Raising a lower bound with cutting planes, one fixed square at a time: the π electrons of acrylamide

Acrylamide (C₃H₅NO, SMILES C=CC(N)=O, with its heavy atoms numbered from the left). Bond lengths in Å: C1–C2 1.32; C3–O 1.21. We keep 6 electrons in 5 delocalized RHF/6-31G* orbitals, named by their main parts, and freeze the other 32. Filled in the mean field: 1 = p(C2) + p(C3) + p(N) + p(O), 2 = p(N) − p(O), 3 = p(C1) + p(C2) − p(O). Empty: 4 = p(C1) − p(C2) − p(C3) + p(N) + p(O), 5 = p(C1) − p(C2) + p(C3) − p(O).

Let a_p and b_p remove an up and a down electron from orbital p, and E_pq = a_p†a_q + b_p†b_q. Then H = Σ h_pq E_pq + ½ Σ (pq|rs) (E_pq E_rs − δ_qr E_ps) is defined by these rounded integrals, with h_pq = h_qp and (pq|rs) = (qp|rs) = (rs|pq). Any others are set to zero. That can drop small repulsion integrals, apart from their mean field, which we add to h. With that and the rounding, this H is only a model of the active space. Energies are in millihartree.
h11 = −2106, h22 = −1911, h33 = −1681, h44 = −1514, h55 = −1521, h12 = 20, h13 = 75, h14 = 57, h15 = −51, h23 = −73, h24 = −18, h25 = −20, h34 = 134, h35 = 35, h45 = 202
(11|11) = 413, (11|22) = 391, (11|33) = 262, (11|44) = 302, (11|55) = 371, (22|22) = 441, (22|33) = 229, (22|44) = 268, (22|55) = 315, (33|33) = 399, (33|44) = 364, (33|55) = 341, (44|44) = 375, (44|55) = 364, (55|55) = 420
(12|12) = 138, (13|13) = 46, (14|14) = 47, (15|15) = 61, (23|23) = 39, (24|24) = 42, (25|25) = 41, (34|34) = 85, (35|35) = 61, (45|45) = 126
(11|12) = −15, (11|13) = −51, (11|14) = −6, (11|15) = 16, (11|23) = 47, (11|25) = 10, (11|34) = −50, (11|45) = −103, (22|12) = 55, (22|13) = −45, (22|14) = 30, (22|15) = −24, (22|23) = 42, (22|24) = 30, (22|25) = −18, (22|34) = −41, (22|35) = 8, (22|45) = −88, (33|12) = −51, (33|13) = 33, (33|14) = −14, (33|15) = −5, (33|23) = −30, (33|24) = −20, (33|25) = 23, (33|34) = 9, (33|35) = −22, (33|45) = 73, (44|12) = −31, (44|13) = 17, (44|14) = −19, (44|15) = 20, (44|23) = −17, (44|24) = −13, (44|25) = 8, (44|34) = 20, (44|45) = 31, (55|12) = −36, (55|13) = −7, (55|14) = −42, (55|15) = 39, (55|23) = 7, (55|25) = 15, (55|34) = −36, (55|35) = −29, (55|45) = −38
(12|13) = 33, (12|14) = −5, (12|15) = 7, (12|23) = −32, (12|24) = 67, (12|25) = −65, (12|34) = 15, (12|35) = −23, (12|45) = 6, (13|14) = −21, (13|15) = 9, (13|23) = −42, (13|24) = 19, (13|25) = −19, (13|34) = 17, (13|35) = −28, (13|45) = 58, (14|15) = −42, (14|23) = 19, (14|24) = −15, (14|25) = 7, (14|34) = 12, (14|35) = 34, (15|23) = −12, (15|24) = 10, (15|25) = −17, (15|34) = 18, (15|35) = −7, (15|45) = −23, (23|24) = −18, (23|25) = 20, (23|34) = −23, (23|35) = 22, (23|45) = −53, (24|25) = −34, (24|34) = −10, (24|35) = −29, (25|34) = −24, (25|35) = 5, (34|35) = 43, (34|45) = 41, (35|45) = −17

E₀ is the lowest energy of this finite-basis H for 6 electrons with total spin 0. ⟨H⟩ is linear in the moments γ_pq = ⟨E_pq⟩ and Γ(pq|rs) = ⟨E_pq E_rs⟩ − δ_qr γ_ps, the spin-free one- and two-electron reduced density matrices (RDMs). As H is real, we can take the state to be real, with γ_pq = γ_qp and Γ(pq|rs) = Γ(rs|pq) = Γ(qp|sr). Minimizing ⟨H⟩ over all values of the moments that meet a chosen set of necessary conditions is a semidefinite program, and gives a lower bound (the variational 2-RDM method, or bootstrap).

Our operators are the excitations E_pq, the triplet excitations M_pq = √6 b_p†a_q, the singlet pairs S_pq = b_q a_p + b_p a_q, the triplet pairs T_pq = √6 a_q a_p, the hole pairs S† and T†, and c_p = √2 a_p and c†. The square roots only clear fractions. Averaging a state over all directions of its spin leaves γ and Γ unchanged, so we always do so, for trial states too. Then γ and Γ determine the averages of our operators' products, through ⟨a_p†a_q⟩ = γ_pq/2, ⟨a_p†b_r†b_s a_q⟩ = [2Γ(pq|rs) + Γ(ps|rq)]/6 and ⟨a_p†a_r†a_s a_q⟩ = [Γ(pq|rs) − Γ(ps|rq)]/6, and the same with a and b exchanged.

The N-representability conditions that we impose are:
- Sum rules, two for the number of electrons and one for the total spin: Σ γ_pp = 6, Σ_r Γ(pq|rr) = 5γ_pq and Σ_r Γ(pr|rq) = −γ_pq.
- The square O†O has ⟨O†O⟩ ≥ 0 for every real combination O of the operators in a chosen basis, so that their moment matrix ⟨A†B⟩ is positive semidefinite. It has a block for each type of operator, and the constant 1 counts as type E. Complete blocks give the P (S, T), Q (S†, T†) and G (E, M) conditions.

For a cubic operator O, the three-body terms cancel in the anticommutator {O†, O} = O†O + OO†, which we take as its square. So ⟨{O†, O}⟩ ≥ 0 is one more condition on the same moments (Erdahl). Cubic operators in the basis get blocks of their own, with entries ⟨{A†, B}⟩. The blocks Ec and Ma hold the products E_pq c_r (spin 1/2) and M_pq a_r (spin 3/2), and if complete they give the T2 condition. Sc and Ta hold S_pq c_r (spin 1/2) and T_pq a_r (spin 3/2), and give T1. Not all are independent, as S_pq c_r + S_qr c_p + S_rp c_q = 0.

This H is small enough to diagonalize, so we do that first. To make a trial state, we take the main kets of the exact lowest state, and optimize and round their amplitudes. This trial state, which we don't normalize, gives an upper bound. In its kets, pq creates the singlet pair a_p†b_q† + a_q†b_p†, and pp creates a_p†b_p†.
ψ = 1000|11 22 33⟩ − 146|11 22 44⟩ − 68|11 22 45⟩ − 61|11 22 55⟩ − 51|11 33 44⟩ − 49|22 33 55⟩ − 43|22 33 44⟩ + 39|13 22 45⟩ − 38|11 23 45⟩ + 37|22 33 45⟩ − 36|11 33 55⟩ + 35|11 33 45⟩ + 30|11 22 34⟩ − 22|12 33 44⟩ − 20|12 33 55⟩ + 17|22 44 55⟩ − 16|11 23 44⟩ + 16|15 22 33⟩ + 15|11 44 55⟩ + 14|15 22 34⟩ + 13|13 22 44⟩ + 12|12 33 45⟩ − 12|14 22 33⟩ − 11|11 22 35⟩ − 8|11 25 33⟩ + 8|12 44 55⟩ + 7|11 24 33⟩ − 5|11 25 34⟩ − 5|11 34 55⟩ − 4|13 22 55⟩ − 4|15 22 44⟩ − 4|22 34 55⟩ + 3|11 23 55⟩ + 3|11 25 44⟩ − 3|12 34 55⟩ + 2|11 35 44⟩ − 2|15 24 33⟩ + 2|22 35 44⟩ + 2|23 44 55⟩ + |12 35 44⟩
Its energy is U ≈ −7107.309, and its correlation energy, counted from its first ket, is 46. The orbitals hold 1.98, 1.98, 1.92, 0.08 and 0.04 electrons. By the gap we mean U minus the lower bound, and by a gain or loss a rise or fall of the lower bound. We also use E₀ to judge our progress and decide when to stop.

We start with every linear and quadratic operator in the basis. The bound is then −7108.215.

Instead of enlarging the basis, we now add cutting planes: single conditions ⟨{O†, O}⟩ ≥ 0, in which O has up to 5 terms with fixed coefficients. The most violated cut on a few operators is the lowest eigenvector of their moment matrix at the minimizer. We also try 1 − θ times that matrix plus θ times the trial state's, which favours an O that nearly annihilates ψ. The eigenvectors are scaled and rounded to integers.

If the square averages to −v at the minimizer and to s in ψ, then moving the minimizer a fraction v/(v + s) of the way to ψ satisfies the cut. So its gain has the ceiling gap × v/(v + s). At each step we search the cubic operators for small sets that give a violated cut, and shortlist up to ten by cheap estimates that use ψ. We make their cuts for θ = 0, 0.5, 0.8 and 0.95, and discard any that the minimizer satisfies. We try the rest by solving again, and keep the best. Those that we show or work through are picked afterwards: the winner, and a random sample that favours cuts from the same set. Choices are made before rounding, and ties or very near ties are broken arbitrarily. Gains, losses and computed bounds follow from the rounded gaps, so a very small gain or loss shows as zero. Moments, matrix entries, weights and other diagnostics are each rounded from unrounded values, so they can disagree in the last digits, or show as zero when small. Numbers are computed in floating point unless they are called proved. Proved bounds are rounded outwards, and the windows between them come from the printed numbers, as do percentages. By the minimizer we mean the optimal moments, taken near their analytic centre if they aren't unique.

The dual solution is a certificate: it writes ⟨H⟩ as the bound plus nonnegative terms, such as weighted squares. A term's slack is its value in ψ, so the slacks add up to the gap and show where the bound, or ψ, falls short. In a tight certificate, an operator's square can therefore have a large weight only if the operator nearly annihilates ψ. A certificate's split into squares isn't unique, so squares that we quote in different places can come from different splits.

Step 1. The gap is 0.906. We try 20 cuts, and show 8.
Slack in each block or other part of the certificate, leaving out any that rounds to zero: E 0.36, M 0.18, S 0.16, S† 0.09, T† 0.12.
The minimizer has Γ(55|55) = 0.025 (0.017 in ψ) and Γ(44|55) = 0.036 (0.026 in ψ). For A = M54a5, B = M13a4 and C = M31a4,
⟨{A†, A}⟩ = 3γ55 − Γ(44|55) − 2Γ(45|54) − 3Γ(55|55) = 0.0039
⟨{A†, B}⟩ = Γ(13|55) + 2Γ(15|53) = −0.0171, ⟨{B†, B}⟩ = 3γ11 − 2Γ(11|33) − 2Γ(11|44) − Γ(13|31) − Γ(14|41) + Γ(33|44) − Γ(34|43) = 0.063
⟨{A†, C}⟩ = Γ(13|55) + 2Γ(15|53) = −0.017, ⟨{B†, C}⟩ = −3Γ(13|13) = −0.035, ⟨{C†, C}⟩ = 3γ33 − 2Γ(11|33) + Γ(11|44) − Γ(13|31) − Γ(14|41) − 2Γ(33|44) − Γ(34|43) = 0.18
In ψ, these entries are 0.0052; −0.0102, 0.078; −0.010, −0.024, 0.18.
θ | O | ⟨{O†, O}⟩ | in ψ | ceiling | gain
0 | 6A + 2B + C | −0.18 | 0.22 | 0.41 | 0.051
0.5 | 7A + 2B + C | −0.23 | 0.23 | 0.45 | 0.055
0.8 | 9A + 2B + C | −0.31 | 0.27 | 0.48 | 0.044
0.95 | 10A + 2B + C | −0.34 | 0.31 | 0.47 | 0.036
0.8 | 8 M54a5 + 4 M13a4 + 3 M11a4 + 2 M13a5 + M31a4 | −0.58 | 0.29 | 0.60 | 0.089
0 | 6 M54a5 + 2 M11a4 + 2 M13a4 + M31a4 | −0.23 | 0.39 | 0.34 | 0.040
0.5 | 4 S34c5 − 2 S15c4 + 2 S45c3 + S25c4 | −0.079 | 0.079 | 0.45 | 0.060
0.5 | 3 S15c4 − 3 S34c5 − 3 S45c3 − 2 S25c4 − S55c3 | −0.17 | 0.061 | 0.67 | 0.112
We keep the square of 3 S15c4 − 3 S34c5 − 3 S45c3 − 2 S25c4 − S55c3. Since S55c3 takes an electron from the nearly empty orbital 5, and its adjoint puts an electron into the nearly full orbital 3, both nearly annihilate ψ, and its square averages to only 0.20 there.

Step 2. The gap is 0.794. We try 18 cuts, and show 5.
Terms with most slack, taking at most one from each block: the square of E33 + 0.99 E34 + 0.88 E45 − 1.73 + … with weight 88 has 0.12; the square of M15 + 0.7 M34 + 0.66 M45 + 0.53 M35 + … with weight 17 has 0.09; the square of S15c4 − S34c5 − S45c3 − 0.67 S25c4 + … with weight 12 has 0.08.
The minimizer has Γ(33|44) = 0.040 (0.045 in ψ) and Γ(33|55) = 0.035 (0.039 in ψ). For A = S34c5, B = S44c3, C = S23c4, D = S33c5 and F = S44c2,
⟨{A†, A}⟩ = 4 − 2γ33 − 2γ44 − 2γ55 + 2Γ(33|44) + Γ(33|55) + 2Γ(34|43) + Γ(44|55) = 0.01623
⟨{A†, B}⟩ = 2γ45 + 2Γ(34|53) − 2Γ(44|45) = 0.0267, ⟨{B†, B}⟩ = 8 − 4γ33 − 8γ44 + 4Γ(33|44) + 4Γ(44|44) = 0.0698
⟨{A†, C}⟩ = γ25 − Γ(23|35) + Γ(24|45) − Γ(25|33) = 0.0092, ⟨{B†, C}⟩ = 2γ24 − 2Γ(23|34) − 2Γ(24|33) − 2Γ(24|44) = 0, ⟨{C†, C}⟩ = 4 − 2γ22 − 2γ33 − 2γ44 + 2Γ(22|33) + Γ(22|44) + 2Γ(23|32) + Γ(33|44) = 0.037
⟨{A†, D}⟩ = −4γ34 + 4Γ(33|34) + 2Γ(34|55) = 0.0355, ⟨{B†, D}⟩ = −4Γ(34|54) = −0.005, ⟨{C†, D}⟩ = 2Γ(23|45) = 0.044, ⟨{D†, D}⟩ = 8 − 8γ33 − 4γ55 + 4Γ(33|33) + 4Γ(33|55) = 0.24
⟨{A†, F}⟩ = 2Γ(25|43) = −0.0150, ⟨{B†, F}⟩ = −4γ23 + 4Γ(23|44) = 0.0300, ⟨{C†, F}⟩ = 2γ34 − 2Γ(22|34) − 2Γ(23|42) − 2Γ(34|44) = 0.014, ⟨{D†, F}⟩ = 0, ⟨{F†, F}⟩ = 8 − 4γ22 − 8γ44 + 4Γ(22|44) + 4Γ(44|44) = 0.206
In ψ, these entries are 0.0251; 0.0251, 0.0731; 0.0093, 0.0006, 0.043; 0.0312, −0.011, 0.047, 0.253; −0.0186, 0.0296, 0.015, 0, 0.199.
θ | O | ⟨{O†, O}⟩ | in ψ | ceiling | gain
0 | 7A − 3B − C − D + F | −0.20 | 0.33 | 0.30 | 0.017
0.95 | 10A − 5B − 2C + 2F − D | −0.35 | 0.69 | 0.267 | 0.013
0.5 | 10 M54a5 + 6 M13a4 + 5 M11a4 + 3 M13a5 + M31a4 | −0.52 | 0.54 | 0.39 | 0.030
0.95 | 4 M54a5 + 2 M11a4 + 2 M13a4 + M13a5 | −0.024 | 0.081 | 0.181 | 0.004
0.95 | 11 M44a5 − 4 M33a5 − 3 M43a5 + M23a5 | −0.43 | 0.37 | 0.43 | 0.012
We keep the square of 10 M54a5 + 6 M13a4 + 5 M11a4 + 3 M13a5 + M31a4. Since M13a4 puts an electron into the nearly full orbital 1, and its adjoint puts an electron into the nearly full orbital 3, both nearly annihilate ψ, and its square averages to only 0.078 there.

Step 3. The gap is 0.764. We try 16 cuts, and show 6.
The minimizer has Γ(44|44) = 0.058 (0.053 in ψ) and Γ(44|55) = 0.034 (0.026 in ψ). For A = M44a5, B = M33a5 and C = M43a5,
⟨{A†, A}⟩ = 3γ44 − 3Γ(44|44) − Γ(44|55) − 2Γ(45|54) = 0.0087
⟨{A†, B}⟩ = −Γ(33|44) − 2Γ(34|43) = 0.0056, ⟨{B†, B}⟩ = 3γ33 − 3Γ(33|33) − Γ(33|55) − 2Γ(35|53) = 0.018
⟨{A†, C}⟩ = −3Γ(34|44) + Γ(34|55) − Γ(35|54) = 0.0314, ⟨{B†, C}⟩ = 3γ34 − 3Γ(33|34) − 2Γ(34|55) − Γ(35|54) = −0.024, ⟨{C†, C}⟩ = 3γ44 − 2Γ(33|44) + Γ(33|55) − Γ(34|43) − Γ(35|53) − 2Γ(44|55) − Γ(45|54) = 0.150
In ψ, these entries are 0.0090; 0.0004, 0.0273; 0.0279, −0.0226, 0.150.
θ | O | ⟨{O†, O}⟩ | in ψ | ceiling | gain
0 | 3A − 2B − C | −0.051 | 0.078 | 0.30 | 0.012
0.5 | 7A − 3B − 2C | −0.21 | 0.22 | 0.37 | 0.014
0.8 | 4A − B − C | −0.037 | 0.050 | 0.32 | 0.007
0 | 7 M44a5 − 5 M33a5 − 2 M33a4 − 2 M43a5 + M32a4 | −0.42 | 0.31 | 0.44 | 0.027
0.8 | 5 S34c5 − 4 S35c4 − 3 S15c4 − S33c5 | −0.12 | 0.20 | 0.287 | 0.012
0 | 14 S34c5 − 6 S44c3 − 4 S33c5 − 3 S33c4 + 2 S44c2 | −1.0 | 1.0 | 0.38 | 0.018
We keep the square of 7 M44a5 − 5 M33a5 − 2 M33a4 − 2 M43a5 + M32a4.

Step 4. The gap is 0.737. We try 20 cuts, and show 8.
The minimizer has Γ(44|44) = 0.057 (0.053 in ψ) and Γ(44|55) = 0.033 (0.026 in ψ). For A = M44a5, B = M33a5, C = M43a5, D = M23a4 and F = M43a4,
⟨{A†, A}⟩ = 3γ44 − 3Γ(44|44) − Γ(44|55) − 2Γ(45|54) = 0.01107
⟨{A†, B}⟩ = −Γ(33|44) − 2Γ(34|43) = 0.00254, ⟨{B†, B}⟩ = 3γ33 − 3Γ(33|33) − Γ(33|55) − 2Γ(35|53) = 0.0223
⟨{A†, C}⟩ = −3Γ(34|44) + Γ(34|55) − Γ(35|54) = 0.03104, ⟨{B†, C}⟩ = 3γ34 − 3Γ(33|34) − 2Γ(34|55) − Γ(35|54) = −0.02385, ⟨{C†, C}⟩ = 3γ44 − 2Γ(33|44) + Γ(33|55) − Γ(34|43) − Γ(35|53) − 2Γ(44|55) − Γ(45|54) = 0.1455
⟨{A†, D}⟩ = Γ(23|54) + 2Γ(24|53) = −0.00663, ⟨{B†, D}⟩ = −2Γ(23|54) − Γ(24|53) = −0.0298, ⟨{C†, D}⟩ = −3Γ(24|54) = −0.00505, ⟨{D†, D}⟩ = 3γ22 − 2Γ(22|33) − 2Γ(22|44) − Γ(23|32) − Γ(24|42) + Γ(33|44) − Γ(34|43) = 0.0804
⟨{A†, F}⟩ = 2Γ(34|45) + Γ(35|44) = −0.01072, ⟨{B†, F}⟩ = −2Γ(34|45) − Γ(35|44) = 0.01072, ⟨{C†, F}⟩ = Γ(33|45) − Γ(34|53) − 3Γ(44|45) = −0.0768, ⟨{D†, F}⟩ = 3γ24 − Γ(23|34) − 2Γ(24|33) − 3Γ(24|44) = −0.0005, ⟨{F†, F}⟩ = 3γ44 − Γ(33|44) − 2Γ(34|43) − 3Γ(44|44) = 0.0711
In ψ, these entries are 0.00903; 0.00040, 0.0273; 0.02786, −0.0226, 0.1500; −0.0054, −0.0309, −0.0043, 0.0815; −0.01076, 0.0108, −0.0854, 0.0005, 0.0771.
θ | O | ⟨{O†, O}⟩ | in ψ | ceiling | gain
0 | 9A − 7B − 4C − 2D − 2F | −0.19 | 0.37 | 0.250 | 0.010
0.5 | 11A − 6B − 5C − 3F − 2D | −0.18 | 0.32 | 0.265 | 0.004
0.8 | 17A − 7B − 7C − 4F − 2D | −0.22 | 0.59 | 0.200 | 0.001
0.95 | 13A − 5B − 5C − 3F − D | −0.10 | 0.32 | 0.175 | 0.001
0 | 15 M44a5 − 10 M33a5 − 5 M43a5 + 2 M23a5 | −0.16 | 1.2 | 0.087 | 0.002
0.5 | 10 M44a5 − 5 M33a5 − 4 M43a5 − 2 M53a4 + M23a5 | −0.19 | 0.44 | 0.222 | 0.007
0.5 | 14 M32a3 − 13 M31a3 + 8 M33a5 + 2 M53a4 − M31a4 | −0.28 | 1.0 | 0.161 | 0.001
0.5 | 7 M44a5 − 3 M43a5 − 2 M33a5 − 2 M53a4 − M42a5 | −0.039 | 0.18 | 0.131 | 0.001
We keep the square of 9 M44a5 − 7 M33a5 − 4 M43a5 − 2 M23a4 − 2 M43a4.

With 4 cuts, the bound is −7108.036 and the gap is 0.727. We stop here, because our limited search finds no candidate that gains much, though a wider one might. These are the cuts' weights in the final certificate, and what each is now worth:
step | gain when added | weight now | loss if removed now
1 | 0.112 | 0.84 | 0.030
2 | 0.030 | 0.12 | 0.037
3 | 0.027 | 0 | 0.000
4 | 0.010 | 0.081 | 0.010
Putting the cuts' terms into the basis instead (17 more operators), so that the solver can choose the coefficients, leaves a gap of 0.609.

Completing every cubic block would leave a gap of 0.019.

The sum-of-squares certificate for the conditions that we chose, rounded to rational numbers and verified in exact arithmetic, proves E₀ ≥ −7108.037.

With the trial state, we have proved −7108.037 ≤ E₀ ≤ −7107.309, a window of 0.728, or 1.6% of ψ's correlation energy. Our earlier diagonalization gave E₀ ≈ −7107.328, so the lower bound is off by 0.709 and the upper by 0.019.